Magnetization curves of an Ising model on the Shastry–Sutherland lattice, with J₁, J₂, J₃, J₅ and J₆

The infinite Shastry–Sutherland lattice has sites (1,−2), (−2,−1), (2,1), (−1,2), repeated with periods (6,0) and (0,6), with metric R² = x² + y². Each site has a spin σ = ±1, and H = Σ J σᵢσⱼ, counting each pair once, with couplings labelled by symmetry class.

class | R² | example | pairs per site
1 | 8 | (4,−1) to (2,1) | 1/2
2 | 10 | (2,1) to (−1,2) | 2
3 | 20 | (−2,−1) to (2,1) | 1
5 | 34 | (1,−2) to (−4,1) | 2
6 | 36 | (−4,1) to (2,1) | 2

Bound the least energy per site E₀ at each magnetization M from 0 to 1, for (J₁, J₂, J₃, J₅, J₆) = (3, 3, 1, 2, 1), (10, 5, 1, 2, 1), (5, −2, 2, 1, 1) and (10, 9, 3, 1, 1).

With spatial averages M = ⟨σ⟩ and C = ⟨σᵢσⱼ⟩, the energy per site is E = (1/2)J₁C₁ + 2J₂C₂ + J₃C₃ + 2J₅C₅ + 2J₆C₆. An inequality that holds in every state of a small cluster can be averaged over all the cluster's symmetry images. That makes it a linear constraint on these moments in any configuration, periodic or not. Below, a, b, c, … are the values on a cluster's sites, in order, and brackets give the classes of their pairs. Coexisting domains of two structures attain the chord between their points (M, E). Kanamori's method proves a chord to be E₀ by writing E minus the chord as a sum of nonnegative terms.

For (3, 3, 1, 2, 1), E = (3/2)C₁ + 6C₂ + C₃ + 4C₅ + 2C₆. A search of periodic cells suggests these structures, with moments (M, C₁, C₂, C₃, C₅, C₆):
I: σ = −1 only where x ≡ 1 mod 2 (4-site cell); (0, 1, −1, 1, −1, 1); E = −11/2
II: σ = −1 only where x − y ≡ 1, 2, 4, 5 mod 9 (12-site cell); (1/3, 1/3, −1/3, 1/3, −1/3, 1/3); E = −11/6
III: σ = −1 only where x + y ≡ 1, 11 mod 12 (8-site cell); (1/2, 0, 0, 1, 0, 0); E = 1
IV: σ = −1 only where x − y ≡ 1, 2 mod 9 (12-site cell); (2/3, 1/3, 1/3, 1/3, 1/3, 1/3); E = 29/6
V: σ = +1 everywhere; (1, 1, 1, 1, 1, 1); E = 29/2

On the pair a (1,−2), b (−4,1) [in class 5], L₁ = ⟨(1−a)(1−b)⟩ = 1 − 2M + C₅ ≥ 0.
On (2,1), (−1,2) [in class 2], L₂ = ⟨(1−a)(1−b)⟩ = 1 − 2M + C₂ ≥ 0.
On the 4-site cluster a (1,−2), b (−4,1), c (2,1), d (1,4) [ac, cd in class 2; ab, bd in 5; ad, bc in 6], ⟨(a+b+c+d−1)²⟩ = 5 − 8M + 4C₂ + 4C₅ + 4C₆ ≥ 1, as the sum is odd, so L₃ = 1 − 2M + C₂ + C₅ + C₆ ≥ 0.
On the square a (1,−2), b (−2,−1), c (2,1), d (−1,2) [ab, ac, bd, cd in 2; ad, bc in 3], ⟨(a+b+c+d−1)²⟩ = 5 − 8M + 8C₂ + 4C₃ ≥ 1, so L₄ = 1 − 2M + 2C₂ + C₃ ≥ 0.
On a (4,−1), b (2,1), c (−1,2), d (1,4) [ab, cd in 1; bc, bd in 2; ac, ad in 5], ⟨(a+b+c+d−1)²⟩ = 5 − 8M + 4C₁ + 4C₂ + 4C₅ ≥ 1, so L₅ = 1 − 2M + C₁ + C₂ + C₅ ≥ 0.
Chord I–II is exact, as E − (11M − 11/2) = (1/2)L₁ + (1/2)L₂ + 2L₃ + L₄ + (3/2)L₅ ≥ 0.
On a (1,−2), b (−2,−1), c (−4,1), d (2,1), e (−1,2), f (1,4) [bc, ef in 1; ab, ad, be, ce, de, df in 2; ae, bd in 3; ac, bf, cf in 5; af, cd in 6], ⟨(a+b+c+d+e+f−3)²⟩ = 15 − 36M + 4C₁ + 12C₂ + 4C₃ + 6C₅ + 4C₆ ≥ 1, so L₆ = 7 − 18M + 2C₁ + 6C₂ + 2C₃ + 3C₅ + 2C₆ ≥ 0.
Chord II–III is exact, as E − (17M − 15/2) = L₁ + (3/2)L₂ + L₃ + (1/2)L₅ + (1/2)L₆ ≥ 0.
On (−4,1), (2,1) [in class 6], L₇ = ⟨(1−a)(1−b)⟩ = 1 − 2M + C₆ ≥ 0.
On (4,−1), (2,1) [in class 1], L₈ = ⟨(1−a)(1−b)⟩ = 1 − 2M + C₁ ≥ 0.
Chord III–IV is exact, as E − (23M − 21/2) = (5/2)L₁ + 3L₂ + (1/2)L₆ + L₇ + (1/2)L₈ ≥ 0.
On (−2,−1), (2,1) [in class 3], L₉ = ⟨(1−a)(1−b)⟩ = 1 − 2M + C₃ ≥ 0.
Chord IV–V is exact, as E − (29M − 29/2) = 4L₁ + 6L₂ + 2L₇ + (3/2)L₈ + L₉ ≥ 0.

So in a field, with energy E − hM, M = 0 for 0 < h < 11, M = 1/3 for 11 < h < 17, M = 1/2 for 17 < h < 23, M = 2/3 for 23 < h < 29 and M = 1 for h > 29. A linear program at fixed M also bounds E₀, starting from the range that the one-site moment leaves each term alone (Fréchet's inequalities). The table gives its bound at the M of I, II, III and IV as larger clusters are admitted, and the worst gap there, relative to the 11/2 by which I beats a random arrangement with the same M, which has E = 0.

M | 0 | 1/3 | 1/2 | 2/3 | gap
each term alone (Fréchet) | −29/2 | −29/6 | 0 | 29/6 | 164%
plus L on ≤ 4 sites | −11/2 | −11/6 | 0 | 29/6 | 18%
plus L on ≤ 6 sites | −11/2 | −11/6 | 1 | 29/6 | 0

For (10, 5, 1, 2, 1), E = 5C₁ + 10C₂ + C₃ + 4C₅ + 2C₆. The candidates are:
I: M = 0, E = −6
VI: σ = −1 only where 2x − y ≡ 0, 1, 3, 4 mod 10 (20-site cell); (1/5, −3/5, −1/5, 1/5, 1/5, −1/5); E = −22/5
VII: σ = −1 only where y ≡ 1, 5 mod 9 (12-site cell); (1/3, −1/3, −1/3, 1/3, 1/3, 1/3); E = −8/3
III: M = 1/2, E = 1
IV: M = 2/3, E = 22/3
V: M = 1, E = 22

On a (5,−4), b (1,−2), c (7,−2), d (4,−1), e (2,1), f (−1,2), g (5,2), k (1,4), add these lines, whose means follow the arrows:
  −(a + b + c + f + g + k) − 3(d + e) → −12M
  5de + 2ac + fk → 8C₁
  3(ad + cd) + 2(bd + be + dg + ef + eg + ek) → 18C₂
  ab + cg → 2C₃
  2(ae + ce) + df + dk → 6C₅
  ag + bc + bk + fg → 4C₆
Over 2⁸ states the least sum is −10, so L₁₀ = 5 − 6M + 4C₁ + 9C₂ + C₃ + 3C₅ + 2C₆ ≥ 0.
Chord I–VI is exact, as E − (8M − 6) = L₅ + L₁₀ ≥ 0.
On a (−4,1), b (2,1), c (−1,2), d (1,4) [cd in 1; ac, bc, bd in 2; ad in 5; ab in 6], ⟨(a+b+c+d−1)²⟩ = 5 − 8M + 2C₁ + 6C₂ + 2C₅ + 2C₆ ≥ 1, so L₁₁ = 2 − 4M + C₁ + 3C₂ + C₅ + C₆ ≥ 0.
On a (1,−2), b (2,1), c (−1,2), d (1,4) [cd in 1; ab, bc, bd in 2; ac in 3; ad in 6], ⟨(a+b+c+d−1)²⟩ = 5 − 8M + 2C₁ + 6C₂ + 2C₃ + 2C₆ ≥ 1, so L₁₂ = 2 − 4M + C₁ + 3C₂ + C₃ + C₆ ≥ 0.
On a (1,−2), b (4,−1), c (2,1), d (−1,2), e (1,4) [bc, de in 1; ab, ac, cd, ce in 2; ad in 3; bd, be in 5; ae in 6], ⟨(a+b+2c+d+e−1)²⟩ = 9 − 12M + 6C₁ + 14C₂ + 2C₃ + 4C₅ + 2C₆ ≥ 1, so L₁₃ = 4 − 6M + 3C₁ + 7C₂ + C₃ + 2C₅ + C₆ ≥ 0.
Chord VI–VII is exact, as E − (13M − 7) = 2L₅ + L₁₁ + (1/2)L₁₂ + (1/2)L₁₃ ≥ 0.
On the sites of L₁₃, ⟨(a+b+c+d+e−2)²⟩ = 9 − 20M + 4C₁ + 8C₂ + 2C₃ + 4C₅ + 2C₆ ≥ 1, so L₁₄ = 4 − 10M + 2C₁ + 4C₂ + C₃ + 2C₅ + C₆ ≥ 0.
Chord VII–III is exact, as E − (22M − 10) = 2L₂ + L₅ + L₈ + L₁₁ + L₁₄ ≥ 0.
Chord III–IV is exact, as E − (38M − 18) = (5/2)L₁ + 7L₂ + (1/2)L₆ + L₇ + 4L₈ ≥ 0.
Chord IV–V is exact, as E − (44M − 22) = 4L₁ + 10L₂ + 2L₇ + 5L₈ + L₉ ≥ 0.
So M = 0 for 0 < h < 8, M = 1/5 for 8 < h < 13, M = 1/3 for 13 < h < 22, M = 1/2 for 22 < h < 38, M = 2/3 for 38 < h < 44 and M = 1 for h > 44. At M = 0 the linear program's bound, with Fréchet's inequalities always kept, drops from −6 to −64/9 without L₅ and −7 without L₁₀. No other single L matters there.

For (5, −2, 2, 1, 1), E = (5/2)C₁ − 4C₂ + 2C₃ + 2C₅ + 2C₆. The candidates are:
VIII: σ = −1 only where 2x + 3y ≡ 1, 5, 7, 11, 14, 16, 20, 22 mod 24 (16-site cell); (0, −1/2, 1/4, 0, −1/4, −1/2); E = −15/4
IX: σ = −1 only where 4x + 3y ≡ 1, 5, 8, 10, 14, 16, 19, 23 mod 30 (20-site cell); (1/5, −3/5, 1/5, −1/5, −1/5, −1/5); E = −7/2
X: σ = −1 only where y ≡ 1, 2 mod 9 (12-site cell); (1/3, −1/3, 1/3, −1/3, −1/3, 1/3); E = −17/6
XI: σ = −1 only at (2,1), (1,4), (−2,5), with periods (6,6), (−6,12) (12-site cell); (1/2, 0, 1/3, 0, 0, 0); E = −4/3
V: M = 1, E = 9/2

On (2,1), (−1,2), (1,4) [bc in 1; ab, ac in 2], (b+c−a)² ≥ 1 gives L₁₅ = 1 + C₁ − 2C₂ ≥ 0.
On (4,−1), (−1,2), (1,4) [bc in 1; ab, ac in 5], (a+b+c)² ≥ 1 gives L₁₆ = 1 + C₁ + 2C₅ ≥ 0.
On (1,−2), (−1,2), (1,4) [bc in 1; ab in 3; ac in 6], (a+b+c)² ≥ 1 gives L₁₇ = 1 + C₁ + C₃ + C₆ ≥ 0.
On a (1,−2), b (−2,−1), c (2,1), d (−1,2), e (1,4) [de in 1; ab, ac, bd, cd, ce in 2; ad, bc in 3; be in 5; ae in 6], ⟨(a−b−c+d+e)²⟩ = 5 + 2C₁ − 10C₂ + 4C₃ − 2C₅ + 2C₆ ≥ 1, so L₁₈ = 2 + C₁ − 5C₂ + 2C₃ − C₅ + C₆ ≥ 0.
On a (−1,−4), b (5,−4), c (1,−2), d (7,−2), e (4,−1), f (2,1), g (−1,2), k (5,2), l (1,4), m (7,4), add:
  −(b + c + d + g + k + l) − 2(e + f) − 3(a + m) → −16M
  3(ac + km) + 2(bd + ef + gl) → 12C₁
  −(be + de + fg + fl) → −4C₂
  2(bc + cg + dk + kl) → 8C₃
  3(ae + af + em + fm) + 2(bf + df + eg + el) → 20C₅
  3(ab + ag + dm + lm) + bk + cd + cl + gk → 16C₆
Over 2¹⁰ states the least sum is −20, so L₁₉ = 5 − 4M + 3C₁ − C₂ + 2C₃ + 5C₅ + 4C₆ ≥ 0.
Chord VIII–IX is exact, as E − ((5/4)M − 15/4) = (9/32)L₁₅ + (17/32)L₁₆ + (1/8)L₁₇ + (5/8)L₁₈ + (5/16)L₁₉ ≥ 0.
On a (1,−2), b (−2,−1), c (−4,1), d (1,4) [bc in 1; ab in 2; ac, bd, cd in 5; ad in 6], ⟨(a+b+c+d−1)²⟩ = 5 − 8M + 2C₁ + 2C₂ + 6C₅ + 2C₆ ≥ 1, so L₂₀ = 2 − 4M + C₁ + C₂ + 3C₅ + C₆ ≥ 0.
Chord IX–X is exact, as E − (5M − 9/2) = (1/2)L₈ + L₁₈ + L₂₀ ≥ 0.
On the sites of L₁₂, ⟨(a−b+c+d−1)²⟩ = 5 − 4M + 2C₁ − 6C₂ + 2C₃ + 2C₆ ≥ 1, so L₂₁ = 2 − 2M + C₁ − 3C₂ + C₃ + C₆ ≥ 0.
On a (−2,−1), b (4,−1), c (2,1), d (−1,2), e (1,4) [bc, de in 1; ad, cd, ce in 2; ac in 3; ae, bd, be in 5; ab in 6], ⟨(a+b+c+d+e−2)²⟩ = 9 − 20M + 4C₁ + 6C₂ + 2C₃ + 6C₅ + 2C₆ ≥ 1, so L₂₂ = 4 − 10M + 2C₁ + 3C₂ + C₃ + 3C₅ + C₆ ≥ 0.
Chord X–XI is exact, as E − (9M − 35/6) = L₁ + (1/6)L₈ + (5/3)L₂₁ + (1/3)L₂₂ ≥ 0.
Chord XI–V is exact, as E − ((35/3)M − 43/6) = 2L₁ + (2/3)L₇ + (7/6)L₈ + (2/3)L₉ + (4/3)L₂₁ ≥ 0.
So M = 0 for 0 < h < 5/4, M = 1/5 for 5/4 < h < 5, M = 1/3 for 5 < h < 9, M = 1/2 for 9 < h < 35/3 and M = 1 for h > 35/3. At M = 0 the linear program's bound drops from −15/4 to −39/10 without L₁₅, −17/4 without L₁₆, −23/6 without L₁₇, −61/14 without L₁₈ and −25/6 without L₁₉. No other single L matters there.

For (10, 9, 3, 1, 1), E = 5C₁ + 18C₂ + 3C₃ + 2C₅ + 2C₆. The candidates are:
I: M = 0, E = −10
VII: M = 1/3, E = −16/3
XII: σ = −1 only where 4x + 3y ≡ 1, 2, 4, 5, 13, 23 mod 30 (20-site cell); (2/5, −1/5, −1/5, 2/5, 2/5, 0); E = −13/5
XIII: σ = −1 only where 2x + 3y ≡ 1, 11, 16, 20 mod 24 (16-site cell); (1/2, 0, 0, 1/4, 1/2, 0); E = 7/4
XIV: σ = −1 only at (4,−7), (−1,−4), (7,−2), (2,1), (−7,2), (−2,5), (8,7), (−5,10), with periods (18,0), (0,18) (36-site cell); (5/9, 1/9, 1/9, 1/9, 5/9, 1/9); E = 38/9
IV: M = 2/3, E = 10
V: M = 1, E = 30

On the sites of L₁₅, (a+b+c)² ≥ 1 gives L₂₃ = 1 + C₁ + 2C₂ ≥ 0.
Chord I–VII is exact, as E − (14M − 10) = 3L₄ + 2L₁₁ + 3L₂₃ ≥ 0.
On the sites of L₁₈, ⟨(a+b+c+d+e−2)²⟩ = 9 − 20M + 2C₁ + 10C₂ + 4C₃ + 2C₅ + 2C₆ ≥ 1, so L₂₄ = 4 − 10M + C₁ + 5C₂ + 2C₃ + C₅ + C₆ ≥ 0.
Chord VII–XII is exact, as E − (41M − 19) = (19/2)L₂ + (5/2)L₈ + (1/2)L₁₂ + (1/2)L₁₄ + L₂₄ ≥ 0.
On a cluster of 13 sites, optimized weights (not listed), checked on all 2¹³ states, give L₂₅ = 129 − 314M + 33C₁ + 136C₂ + 40C₃ + 36C₅ + 36C₆ ≥ 0.
Chord XII–XIII is exact, as E − ((87/2)M − 20) = (75/8)L₂ + (99/32)L₈ + (7/8)L₂₄ + (1/32)L₂₅ ≥ 0.
Chord XIII–XIV is exact, as E − ((89/2)M − 41/2) = (41/4)L₂ + (1/4)L₆ + (1/4)L₇ + (13/4)L₈ + (5/4)L₂₄ ≥ 0.
Chord XIV–IV is exact, as E − (52M − 74/3) = 14L₂ + (2/3)L₆ + (2/3)L₇ + (11/3)L₈ + (5/3)L₉ ≥ 0.
Chord IV–V is exact, as E − (60M − 30) = 2L₁ + 18L₂ + 2L₇ + 5L₈ + 3L₉ ≥ 0.
So M = 0 for 0 < h < 14, M = 1/3 for 14 < h < 41, M = 2/5 for 41 < h < 87/2, M = 1/2 for 87/2 < h < 89/2, M = 5/9 for 89/2 < h < 52, M = 2/3 for 52 < h < 60 and M = 1 for h > 60. At M = 0 the linear program's bound drops from −10 to −13 without L₄ and −13 without L₂₃. No other single L matters there.

The searches whose results were kept took 2 s.